Anticommuting sets for the transverse-field Ising model on an infinite diamond chain

Each site has a spin ½ with Pauli matrices X, Y, Z, and a string is a product of these. H is the sum of h over all shifts of the site numbers by multiples of 3. Enclose the ground-state energy per cell, e₀, for
  (a) h = Z₁Z₂ + Z₁Z₃ + Z₂Z₃ + Z₂Z₄ + Z₃Z₄ − 5X₁ − 5X₂ − 5X₃
  (b) h = −2Z₁Z₂ − 2Z₁Z₃ − Z₂Z₃ − 3Z₂Z₄ − 3Z₃Z₄ − 4X₁ − 5X₂ − 5X₃
  (c) h = 2Z₁Z₂ + 2Z₁Z₃ + 2Z₂Z₃ + Z₂Z₄ + Z₃Z₄ − X₁ − 4X₂ − 4X₃

Bounds are rounded outwards (lower ones down, upper ones up). Percentages come from the rounded numbers as printed.

(a) Giving each term its own lowest eigenvalue, e₀ ≥ −20. After averaging the state over shifts, a string and its shifts have the same mean. These terms anticommute:
  Z₁Z₂ with X₁, X₂
  Z₁Z₃ with X₁, X₃
  Z₂Z₃ with X₂, X₃
  Z₂Z₄ with X₂, X₄
  Z₃Z₄ with X₃, X₄
A sum Σ aP of mutually anticommuting strings squares to Σ a², so it is at least −√(Σ a²). Splitting the terms into such groups,
  −5X₁ + Z₁Z₂ ≥ −√(25 + 1) = −√26
  −5X₂ + Z₂Z₃ ≥ −√(25 + 1) = −√26
  −5X₃ + Z₁Z₃ ≥ −√(25 + 1) = −√26
  Z₂Z₄ + Z₃Z₄ ≥ −2 (term by term)
and e₀ ≥ −2 − 3√26 ≥ −17.2971.

Putting a = ⟨P⟩ gives Σ⟨P⟩² ≤ 1 on any such set. These inequalities can be added with weights, even where the sets overlap. The weighted sets
  3 × {Z₁Z₂, X₁}
  2 × {Z₁Z₃, X₁}
  1 × {Z₁Z₃, X₃}
  2 × {Z₂Z₃, X₂}
  1 × {Z₂Z₃, X₃}
  3 × {Z₂Z₄, X₂}
  3 × {Z₃Z₄, X₃}
add up to 3⟨Z₁Z₂⟩² + 3⟨Z₁Z₃⟩² + 3⟨Z₂Z₃⟩² + 3⟨Z₂Z₄⟩² + 3⟨Z₃Z₄⟩² + 5⟨X₁⟩² + 5⟨X₂⟩² + 5⟨X₃⟩² ≤ 15. By Cauchy–Schwarz, with each squared coupling divided by its coefficient in that sum,
  ⟨h⟩² ≤ 15·(1/3 + 1/3 + 1/3 + 1/3 + 1/3 + 25/5 + 25/5 + 25/5) = 250,
so e₀ ≥ −5√10 ≥ −15.8114.

For an upper bound, take the state (unnormalized, with Z = 1 on ↑), repeated every three sites:
  4|↑↑↑⟩ + 5|↑↑↓⟩ + 5|↑↓↑⟩ + 5|↑↓↓⟩ + 5|↓↑↑⟩ + 5|↓↑↓⟩ + 5|↓↓↑⟩ + 4|↓↓↓⟩ on sites 1, 2 and 3, with ⟨X₁⟩ = ⟨X₂⟩ = ⟨X₃⟩ = 90/91, ⟨Z₁⟩ = ⟨Z₂⟩ = ⟨Z₃⟩ = 0, ⟨Z₁Z₂⟩ = ⟨Z₁Z₃⟩ = ⟨Z₂Z₃⟩ = −9/91
A term's mean is the product of its parts' means in the blocks. This gives ⟨h⟩ = −9/91 − 9/91 − 9/91 − 5·(90/91) − 5·(90/91) − 5·(90/91) = −1377/91 ≤ −15.1318.

Hence −15.8114 ≤ e₀ ≤ −15.1318, a gap of 4.5% of the trial energy's depth below the spectrum's mean (at 0). A ring of 12 sites gives −15.224 (uncertified).

(b) Term by term, e₀ ≥ −25. Grouping the terms,
  −4X₁ − 2Z₁Z₂ ≥ −√(16 + 4) = −2√5
  −5X₂ − 3Z₂Z₄ ≥ −√(25 + 9) = −√34
  −5X₃ − 3Z₃Z₄ ≥ −√(25 + 9) = −√34
  −2Z₁Z₃ − Z₂Z₃ ≥ −3 (term by term)
and e₀ ≥ −3 − 2√5 − 2√34 ≥ −19.1341.

The weighted sets
  2 × {Z₁Z₂, X₁}
  1 × {Z₁Z₃, X₁}
  1 × {Z₁Z₃, X₃}
  1 × {Z₂Z₃, X₂}
  3 × {Z₂Z₄, X₂}
  3 × {Z₃Z₄, X₃}
add up to 2⟨Z₁Z₂⟩² + 2⟨Z₁Z₃⟩² + ⟨Z₂Z₃⟩² + 3⟨Z₂Z₄⟩² + 3⟨Z₃Z₄⟩² + 3⟨X₁⟩² + 4⟨X₂⟩² + 4⟨X₃⟩² ≤ 11. By Cauchy–Schwarz,
  ⟨h⟩² ≤ 11·(4/2 + 4/2 + 1 + 9/3 + 9/3 + 16/3 + 25/4 + 25/4) = 1903/6,
so e₀ ≥ −17.8092.

For an upper bound, take these blocks side by side, repeated every three sites:
  |↑↑⟩ + 3|↑↓⟩ + 2|↓↑⟩ + 7|↓↓⟩ on sites 2 and 4, with ⟨X₂⟩ = 46/63, ⟨Z₂⟩ = −43/63, ⟨X₄⟩ = 34/63, ⟨Z₄⟩ = −53/63, ⟨Z₂Z₄⟩ = 37/63
  2|↑⟩ + 5|↓⟩ on site 3, with ⟨X₃⟩ = 20/29, ⟨Z₃⟩ = −21/29
This gives ⟨h⟩ = −2·(−53/63)·(−43/63) − 2·(−53/63)·(−21/29) − (−43/63)·(−21/29) − 3·(37/63) − 3·(−21/29)·(−53/63) − 4·(34/63) − 5·(46/63) − 5·(20/29) ≤ −15.7083.

Hence −17.8092 ≤ e₀ ≤ −15.7083, a gap of 13% of the trial energy's depth below the spectrum's mean (at 0). A ring of 12 sites gives −16.061.

(c) Term by term, e₀ ≥ −17. Grouping the terms,
  −X₁ + 2Z₁Z₂ ≥ −√(1 + 4) = −√5
  −4X₂ + 2Z₂Z₃ ≥ −√(16 + 4) = −2√5
  −4X₃ + 2Z₁Z₃ ≥ −√(16 + 4) = −2√5
  Z₂Z₄ + Z₃Z₄ ≥ −2 (term by term)
and e₀ ≥ −2 − 5√5 ≥ −13.1804.

The weighted sets
  2 × {Z₁Z₂, X₁}
  2 × {Z₁Z₂, X₂}
  4 × {Z₁Z₃, X₃}
  3 × {Z₂Z₃, X₂}
  1 × {Z₂Z₃, X₃}
  2 × {Z₂Z₄, X₂}
  2 × {Z₃Z₄, X₃}
add up to 4⟨Z₁Z₂⟩² + 4⟨Z₁Z₃⟩² + 4⟨Z₂Z₃⟩² + 2⟨Z₂Z₄⟩² + 2⟨Z₃Z₄⟩² + 2⟨X₁⟩² + 7⟨X₂⟩² + 7⟨X₃⟩² ≤ 16. By Cauchy–Schwarz,
  ⟨h⟩² ≤ 16·(4/4 + 4/4 + 4/4 + 1/2 + 1/2 + 1/2 + 16/7 + 16/7) = 1016/7,
so e₀ ≥ −12.0476.

For an upper bound, take the state, repeated every three sites:
  2|↑↑↑⟩ + 4|↑↑↓⟩ + 4|↑↓↑⟩ + 6|↑↓↓⟩ + |↓↑↑⟩ + |↓↑↓⟩ + |↓↓↑⟩ + |↓↓↓⟩ on sites 1, 2 and 3, with ⟨X₁⟩ = 8/19, ⟨Z₁⟩ = ⟨X₂⟩ = ⟨X₃⟩ = 17/19, ⟨Z₂⟩ = ⟨Z₃⟩ = ⟨Z₁Z₂⟩ = ⟨Z₁Z₃⟩ = −8/19, ⟨Z₂Z₃⟩ = 2/19
This gives ⟨h⟩ = 2·(−8/19) + 2·(−8/19) + 2·(2/19) + (−8/19)·(17/19) + (−8/19)·(17/19) − 8/19 − 4·(17/19) − 4·(17/19) = −3540/361 ≤ −9.8060.

Hence −12.0476 ≤ e₀ ≤ −9.8060, a gap of 23% of the trial energy's depth below the spectrum's mean (at 0). A ring of 12 sites gives −9.977.